A two-dimensional donor in a disc with a magnetic field and a flux line: Temple and Lehmann bounds

In effective atomic units, H = ½(−i∇ + A)² − 1/r acts in the 2D continuum region r < 2, with ψ = 0 at r = 2. The vector potential A_φ = r + 0.25/r describes a uniform field B = 2 and a line of 0.25 flux quanta at the centre. States go as e^(imφ). The wave function is regular at r = 0. Enclose E, the lowest level with m = −1. Levels are counted within that sector.

Bounds, including intermediate ones, are rounded outwards (lower ones down, upper ones up). Gaps and percentages come from the printed numbers.

If E < ρ ≤ E₂, the second level, then (H − E)(H − ρ) ≥ 0. That gives Temple's E ≥ ⟨H⟩ − variance/(ρ − ⟨H⟩) whenever ⟨H⟩ < ρ. Here ½(m/r + A_φ)² = (9/32)/r² − 0.75 + ½r², so the kinetic energy has angular momentum 3/4. The terms −0.75 + ½r² are at least −0.75. Removing the wall at r = 2 lowers every level, to the Coulomb level n = 3/4 + 3/2 = 9/4, so E₂ ≥ −1²/(2·2.25²) − 0.75 ≥ −0.8488. A share 0.24 of the kinetic energy holds −1/r above its level n = 5/4, −0.32/0.24. The other 0.76 sees the empty cavity, whose second level exceeds 5.532, so E₂ ≥ 0.76·5.532 − 0.32/0.24 − 0.75 ≥ 2.120. The tangent 1/r ≤ (1/4)/r² + 1 turns the empty cavity's Bessel order 3/4 into 1/4. That function's second positive zero exceeds 5.906, so E₂ ≥ 5.906²/8 − 1 − 0.75 ≥ 2.610. Rounding down, take ρ = 2.6.

Put r = 2x and write the radial function as r^(3/4) f(x). On 0 < x < 1,
  Hf = [−2x f″ − 5f′ − (8 + 12x − 32x³)f]/(16x).
The measure is x^(5/2) dx, and f needs f(1) = 0. The first three basis functions are
  f₁ = 1 − x,  Hf₁ = −(3/16)/x − 1/4 + (3/4)x + 2x² − 2x³
  f₂ = x − x²,  Hf₂ = −(5/16)/x + 3/8 − (1/4)x + (3/4)x² + 2x³ − 2x⁴
  f₃ = x² − x³,  Hf₃ = −7/8 + (19/16)x − (1/4)x² + (3/4)x³ + 2x⁴ − 2x⁵
i, j | ⟨fᵢ, fⱼ⟩ | ⟨fᵢ, Hfⱼ⟩ | ⟨Hfᵢ, Hfⱼ⟩
1, 1 | 16/693 | 1427/180180 | 3001897/88682880
1, 2 | 16/1287 | 26423/3063060 | 148173/3183488
2, 2 | 16/2145 | 119965/11639628 | ≈0.0655298986
1, 3 | 16/2145 | 1371/184756 | ≈0.0486689817
2, 3 | 16/3315 | 48767/5290740 | ≈0.0709476943
3, 3 | 16/4845 | 3898229/446185740 | ≈0.0834025360

Alone, f₁ has ⟨H⟩ = 1427/4160 ≈ 0.3430 and variance 1.3485. Subtracting 1.3485/2.257 ≈ 0.5975 gives E ≥ −0.255.
The 2×2 secular equation ε² − 4.67346ε + 0.408361 ≈ 0 has roots 0.089077 and 4.5844 (rounded up), so E ≤ 0.089077. Lehmann's vector, which maximizes the Temple bound, is near
  f = 3f₁ − 2f₂ = 3 − 5x + 2x²,
  Hf = (1/16)/x − 3/2 + (11/4)x + (9/2)x² − 10x³ + 4x⁴,
with ⟨H⟩ ≈ 0.10163 and variance 0.08280. Subtracting 0.08280/2.498 ≈ 0.03315 gives E ≥ 0.0684.
The 3×3 secular equation ε³ − 16.4413ε² + 51.8425ε − 4.34259 ≈ 0 has roots 0.086104, 4.1232 and 12.233 (rounded up), so E ≤ 0.086104. Lehmann's vector is near
  f = 6f₁ − 5f₂ + f₃ = 6 − 11x + 6x² − x³,
  Hf = (7/16)/x − 17/4 + (111/16)x + 8x² − (85/4)x³ + 12x⁴ − 2x⁵,
with ⟨H⟩ ≈ 0.0974 and variance 0.06051. Subtracting 0.06051/2.503 ≈ 0.0242 gives E ≥ 0.0732.

More polynomials close the gap, which is given relative to Δ = E₂ − E ≈ 3.92:
functions | Ritz upper | Temple with Ritz's vector | Lehmann lower | gap/Δ | seconds
1 | 0.35 | −0.26 | −0.26 | 0.16 | 0.002
2 | 0.090 | 0.038 | 0.068 | 0.0056 | 0.002
3 | 0.087 | 0.066 | 0.074 | 0.0033 | 0.004
4 | 0.08470 | 0.08382 | 0.08427 | 1.1e-4 | 0.004
6 | 0.0846647 | 0.0846505 | 0.0846579 | 1.7e-6 | 0.007
8 | 0.0846644304 | 0.0846644093 | 0.0846644216 | 2.2e-9 | 0.01

The lower bound that each floor gives, with three functions (the last is min Hψ/ψ for a polynomial with one node):
floor | ρ | Lehmann
free atom | −0.8488 | no bound
shared kinetic energy | 2.12 | 0.0701
inverse-square tangent | 2.61 | 0.0743
local energy | 4 | 0.0837
At ρ = 2.6, raising the lower bound from 0.074 to 0.0846644216 closes 82% of the 3-function gap.

The sector's lowest level of H + g/r is concave in g, with slope ⟨1/r⟩. Local-energy bounds put it above 0.2212 at g = 0.1, above −0.0543 at g = −0.1 and below 0.0847 at g = 0. The two chords give 1.365 ≤ ⟨1/r⟩ ≤ 1.390.